The best order of 7 unequal ions in a quartic well

7 classical particles move on the x axis: 3 of kind A (charge q = 1, trap energy 0.25x⁴), 3 of kind B (charge q = 4, trap energy x⁴) and 1 of kind C (charge q = 9, trap energy 2.25x⁴). A pair at distance r adds qq′/r. Find the order in the ground state, and enclose its energy E₀.

Bounds, including the cost of other orders, are rounded outwards (lower ones down, upper ones up), and the closest rival's energy down and its slack up. Percentages come from the printed bounds.

In a fixed order each pair energy is convex in x′ − x, so it lies above its tangent at trial positions, a constant force qq′/r². The particles then decouple. With G the net force on one from the others, minimizing qx⁴/4 − Gx gives E ≥ E_trial − Σ [qx⁴/4 − Gx + ¾(G⁴/q)^(1/3)] for that whole order. Take ABBBACA at −2.401, −1.783, −0.953, −0.065, 0.572, 1.442, 2.34. For each later particle, a row gives the distance, the pair energy and the force on that particle.
A₁ | 0.618, 6.4725, 10.473 | 1.448, 2.7624, 1.908 | 2.336, 1.7123, 0.733 | 2.973, 0.3364, 0.113 | 3.843, 2.3419, 0.609 | 4.741, 0.2109, 0.044
B₂ | 0.83, 19.2771, 23.225 | 1.718, 9.3132, 5.421 | 2.355, 1.6985, 0.721 | 3.225, 11.1628, 3.461 | 4.123, 0.9702, 0.235
B₃ | 0.888, 18.018, 20.291 | 1.525, 2.623, 1.72 | 2.395, 15.0313, 6.276 | 3.293, 1.2147, 0.369
B₄ | 0.637, 6.2794, 9.858 | 1.507, 23.8885, 15.852 | 2.405, 1.6632, 0.692
A₅ | 0.87, 10.3448, 11.891 | 1.768, 0.5656, 0.32
C₆ | 0.898, 10.0223, 11.161
particle | G | qx³ | slack
A₁ | −13.88 | −13.841 | 4.3×10⁻⁵
B₂ | −22.59 | −22.673 | 9.1×10⁻⁵
B₃ | −3.523 | −3.462 | 0.00017
B₄ | 0.043 | −0.001 | 0.0099
A₅ | 0.201 | 0.187 | 9.6×10⁻⁵
C₆ | 26.928 | 26.986 | 3.0×10⁻⁵
A₇ | 12.821 | 12.813 | 2.0×10⁻⁶
The rows' pair energies sum to 13.8364 + 42.4218 + 36.887 + 31.8311 + 10.9104 + 10.0223, and the trap adds 36.4905. The minimum for ABBBACA is therefore in [182.389, 182.400].

trial for ABBBACA | lower | upper | gap/E₀
equal spacing 0.8 from −2.5, matched to the equilibrium | 155 | 185 | 16%
equilibrium rounded to 0.1 | 174.2 | 182.7 | 4.7%
equilibrium rounded to 0.01 | 182.24 | 182.41 | 0.093%
equilibrium rounded to 0.001 | 182.389 | 182.400 | 0.0060%

The closest rival, ABBABCA, taken at −2.401, −1.782, −0.957, −0.363, 0.249, 1.444, 2.342, has the unbalanced forces 0.02, 0.007, −0.018, 0.039, −0.056, 0.02, 0.012, so it can't go below its energy less its slack, 182.699 − 0.006 = 182.693. Certifying all 70 orders (up to reflection) at their equilibria, in interval arithmetic, took 0.1 s. The table has the lowest 14 and the highest two.
rank | order | spacings | E, at least
1 | ABBBACA | 0.62, 0.83, 0.89, 0.64, 0.87, 0.90 | 182.3994
2 | ABBABCA | 0.62, 0.82, 0.59, 0.61, 1.20, 0.90 | 182.699
3 | ACAABBB | 0.89, 0.83, 0.37, 0.59, 0.86, 0.83 | 182.860
4 | ACABABB | 0.90, 0.86, 0.63, 0.59, 0.58, 0.82 | 182.887
5 | ABABBCA | 0.61, 0.55, 0.56, 0.91, 1.21, 0.90 | 183.115
6 | AABBBCA | 0.36, 0.55, 0.84, 0.92, 1.21, 0.90 | 183.121
7 | ACABBAB | 0.90, 0.86, 0.63, 0.88, 0.55, 0.55 | 183.203
8 | AACABBB | 0.38, 0.81, 0.89, 0.64, 0.88, 0.84 | 183.210
9 | AACBBBA | 0.39, 0.82, 1.24, 0.91, 0.84, 0.62 | 183.236
10 | ABBABAC | 0.61, 0.81, 0.58, 0.59, 0.61, 0.84 | 183.252
11 | ABBBAAC | 0.61, 0.82, 0.87, 0.59, 0.36, 0.82 | 183.357
12 | ACBAABB | 0.89, 1.18, 0.58, 0.34, 0.56, 0.82 | 183.47
13 | ACBABAB | 0.90, 1.19, 0.61, 0.59, 0.55, 0.55 | 183.51
14 | AABBBAC | 0.36, 0.55, 0.83, 0.89, 0.62, 0.85 | 183.59
69 | AAABCBB | 0.35, 0.32, 0.54, 1.19, 1.22, 0.86 | 187.55
70 | BAAACBB | 0.54, 0.32, 0.33, 0.82, 1.20, 0.85 | 187.93
The first equilibrium's energy is at most 182.3995. So 182.3994 ≤ E₀ ≤ 182.3995, and the ground state is ABBBACA. Any inequivalent order costs at least 0.29 more, about 0.16% of E₀.